14 s and d bosons between the U(5) and SU(3) limits: the lowest L = 0 level

In the interacting boson model of a nucleus, 14 bosons occupy one s and five d states. With n_d the number of d bosons, d̃_m = (−1)^m d_(−m) and T_k = [d† × d̃] coupled to rank k,
H = 30 n_d − Q·Q + 5 T₄·T₄, Q = d†s + s†d̃ − (√7/2) T₂,
in units of the quadrupole strength. Bound E, the lowest energy with angular momentum L = 0.

After allowing for any numerical error, bounds are rounded outwards (lower ones down, upper ones up), and gaps come from the printed numbers. In the pair matrices, diagonal elements are rounded down, and the others away from zero.

Q is a generator of SU(3), and Q·Q = C/2 − 3L(L + 1)/8, with the Casimir C = λ² + μ² + λμ + 3λ + 3μ. Also T₄·T₄ = 18n_d(n_d + 5)/35 − [3τ(τ + 3) + L(L + 1)]/14, with τ the d bosons' seniority. So at L = 0, H = f − 0.5 C, with f = (300/7) n_d + (18/7) n_d² − (15/14) τ(τ + 3), and E is at least the sum of the parts' minima. This L allows τ = 0, 3, 6, 9, 12 with n_d = τ, τ + 2, …, and f is least at n_d = 0, τ = 0. With C ≤ 28·31 (at λ = 28, μ = 0), E ≥ 0 − 434 ≥ −434.00.

H is also a sum over 91 pairs, once one-body terms are shared among 13 partners. On the pair states (s², d²) of spin 0, (sd, d²) of spin 2 and d² of spin 4, the pair Hamiltonian, rounded so that its lowest eigenvalues can only fall, is [−0.7693, −4.4722; −4.4722, 20.0769], [0.4038, 3.7417; 3.7417, 11.4697] and 4.7197, with lowest eigenvalues ≥ −1.6883, −0.7427 and 4.7197. So E ≥ 91·(−1.6883) ≥ −153.64. Fixing ⟨L·L⟩ = 0 gives −132.34. That optimum is no state, since its unrounded moments give ⟨|d†s − s†d̃|²⟩ ≈ −51 and ⟨T₃·T₃⟩ ≈ −4.2.

Squares of one-body operators can't be negative, so they can be subtracted from H first, as can any multiple of L·L, which vanishes in this sector. The best choice, rounded, is O₁†·O₁ + 0.6415 L·L, with O₁ = −0.298 d†s + 0.691 s†d̃ + 0.41 (√7/2) T₂. The pair matrices become [−0.8376, −3.5513; −3.5513, 26.4757], [−0.5521, 3.4403; 3.4403, 14.7339] and −1.2912, with lowest eigenvalues ≥ −1.2918, −1.2907 and −1.2912. So E ≥ 91·(−1.2918) ≥ −117.56. Unrounded, the bound is −117.53. Reoptimized, it falls to −123.54 without the squares of rank 2, while any other one kind can be left out to these digits.

The lowest L = 0 states of the three symmetry limits, and diagonalization (588 states), give upper bounds. The relaxations' moments are uncertified.
source | bound on E | ⟨n_d⟩ | ⟨n_d²⟩ | ⟨Q·Q⟩ | ⟨T₄·T₄⟩
U(5) vibrator | ≤ −69.99 | 0 | 0 | 70.00 | 0
O(6) γ-soft rotor | ≤ 77.21 | 6.07 | 40.73 | 287.53 | 36.55
SU(3) rotor | ≤ 149.02 | 8.99 | 84.12 | 434.00 | 62.68
diagonalization | ≤ −115.39 | 2.02 | 7.10 | 217.26 | 8.23
with squares (30 ms) | ≥ −117.53 | 1.96 | 7.78 | 218.75 | 8.51
pairs and L·L (30 ms) | ≥ −132.34 | 0.70 | 9.79 | 196.49 | 8.63
So −117.53 ≤ E ≤ −115.39, with the lower bound from the unrounded squares, which aren't printed. Relative to the quadrupole energy 217.26, the gaps are 147% for the separate Casimirs, 7.8% for pairs with ⟨L·L⟩ fixed and 0.98% with squares.

Two lower bounds and the upper bound, for even L up to 8:
L | Casimirs | with squares | E ≤
0 | −434.00 | −117.53 | −115.39
2 | −392.75 | −113.66 | −107.84
4 | −348.36 | −104.53 | −94.41
6 | −300.83 | −90.02 | −75.76
8 | −250.15 | −70.12 | −52.25
E(2) − E(0) lies between 1.73 and 9.69, and the ratio [E(4) − E(0)]/[E(2) − E(0)] between 1.34 and 12.13.